SU(4) electrons at fillings 1/2, 2/3 and 5/2 of bilayer graphene's N = 2 Landau level, with Rytova–Keldysh screening

Electrons with four degenerate flavours on the infinite plane are confined to bilayer graphene's N = 2 Landau level, with ν particles per flux quantum. Lengths are in magnetic lengths ℓ, and energies in e²/ℓ. The sheet is polarizable, with screening length 2. The pair potential is v(r) = ∫₀^∞ exp(−z) dz/√(r² + 4z²), with transform v̂(k) = 2π/(k(1 + 2k)). The level's form factor is F = 1 − (1/2)x + (1/16)x², with x = k². We bound ε, the least interaction energy per particle less the uniform mean field, over all flavour states, in this projected model.

Bounds are rounded outwards: lower ones down, and upper ones (the trial states' energies) up. Gaps and percentages come from the printed numbers.

The guiding centres Rⱼ have a structure factor s = ⟨|Σⱼ exp(ik·Rⱼ)|²⟩/N ≥ 0, averaged over angles and without the mean density's peak. Write x = k² and [f] = ∫s f exp(−x/2) dx. A particle has on average aₘ = 2ν − 2(−1)ᵐ + [Lₘ] ≥ 0 partners of relative angular momentum m, with Laguerre's Lₘ(x). Swapping a pair's flavours gives −(−1)ᵐ, so the SU(4) generators' structure factor, also nonnegative, has moments [Lₘ]′ = 15/2 − (5/4)aₘ for even m and −15/2 + (3/4)aₘ for odd m. Pairs of holes can't be negative in number either, so aₘ ≥ 20 − 40/ν for odd m and 12 − 24/ν for even m. With U = (1 − (1/2)x + (1/16)x²)² v̂/(4π), ε = ε₀ + [U]/2, where ε₀ = −½∫U exp(−x/2) dx = −0.210527, rounded down. Since s ≥ 0, any W ≤ U has [W] ≤ [U], and any Y ≥ 0 has [Y] ≥ 0. A certificate is a W whose moment the constraints bound from below. Interval arithmetic proves each inequality for all x > 0.

ν = 1/2. No short certificate was found that gains much.

ν = 2/3. No short certificate was found that gains much.

ν = 5/2. No short certificate was found that gains much.

Upper bounds come from Hartree–Fock states with full flavours and one partly filled. Uniform occupation f of a flavour gives its particles fε₀.

State | ν = 1/2 | ν = 2/3 | ν = 5/2
uniform occupation | −0.1052 | −0.1403 | −0.18947
stripes | −0.1879 (period 4.8) | −0.1942 (period 5) | −0.20601 (period 4.8)
triangular Wigner crystal | −0.1924 | −0.2006 (of holes) | −0.20692
triangular crystal of 2-particle bubbles | −0.1921 | −0.1965 (of holes) | −0.20685
triangular crystal of 3-particle bubbles | −0.1884 | −0.1882 (of holes) | −0.20612
triangular crystal of 4-particle bubbles | −0.1822 | −0.1781 (of holes) | −0.20486

Optimized lower bounds follow, first from the pair constraints up to a given m, and last with one group of them left out.

Constraints | ν = 1/2 | ν = 2/3 | ν = 5/2 | Time
s ≥ 0 alone | −0.2106 | −0.2106 | −0.21053 | –
m ≤ 1 | −0.2106 | −0.2106 | −0.21053 | 0.05 s
m ≤ 3 | −0.2106 | −0.2106 | −0.21053 | 0.05 s
m ≤ 5 | −0.2106 | −0.2106 | −0.21053 | 0.05 s
m ≤ 7 | −0.2104 | −0.2105 | −0.21053 | 0.1 s
m ≤ 11 | −0.2103 | −0.2105 | −0.21053 | 0.1 s
m ≤ 15 | −0.2103 | −0.2105 | −0.21053 | 0.2 s
m ≤ 19 | −0.2103 | −0.2105 | −0.21053 | 0.2 s
m ≤ 19 without aₘ ≥ 0 | −0.2106 | −0.2106 | −0.21053 | –
m ≤ 19 without the flavour channel | −0.2103 | −0.2105 | −0.21053 | –
m ≤ 19 without hole pairs | – | – | −0.21053 | –

With gaps relative to the best trial energy:
At ν = 1/2, −0.2103 ≤ ε ≤ −0.1924 (9.3%); at maximal polarization, the pair constraints of the one partly filled flavour give no better bound.
At ν = 2/3, −0.2105 ≤ ε ≤ −0.2006 (4.9%); at maximal polarization, the pair constraints of the one partly filled flavour give ε ≥ −0.2084.
At ν = 5/2, −0.21053 ≤ ε ≤ −0.20692 (1.7%); at maximal polarization, the pair constraints of the one partly filled flavour give ε ≥ −0.21048.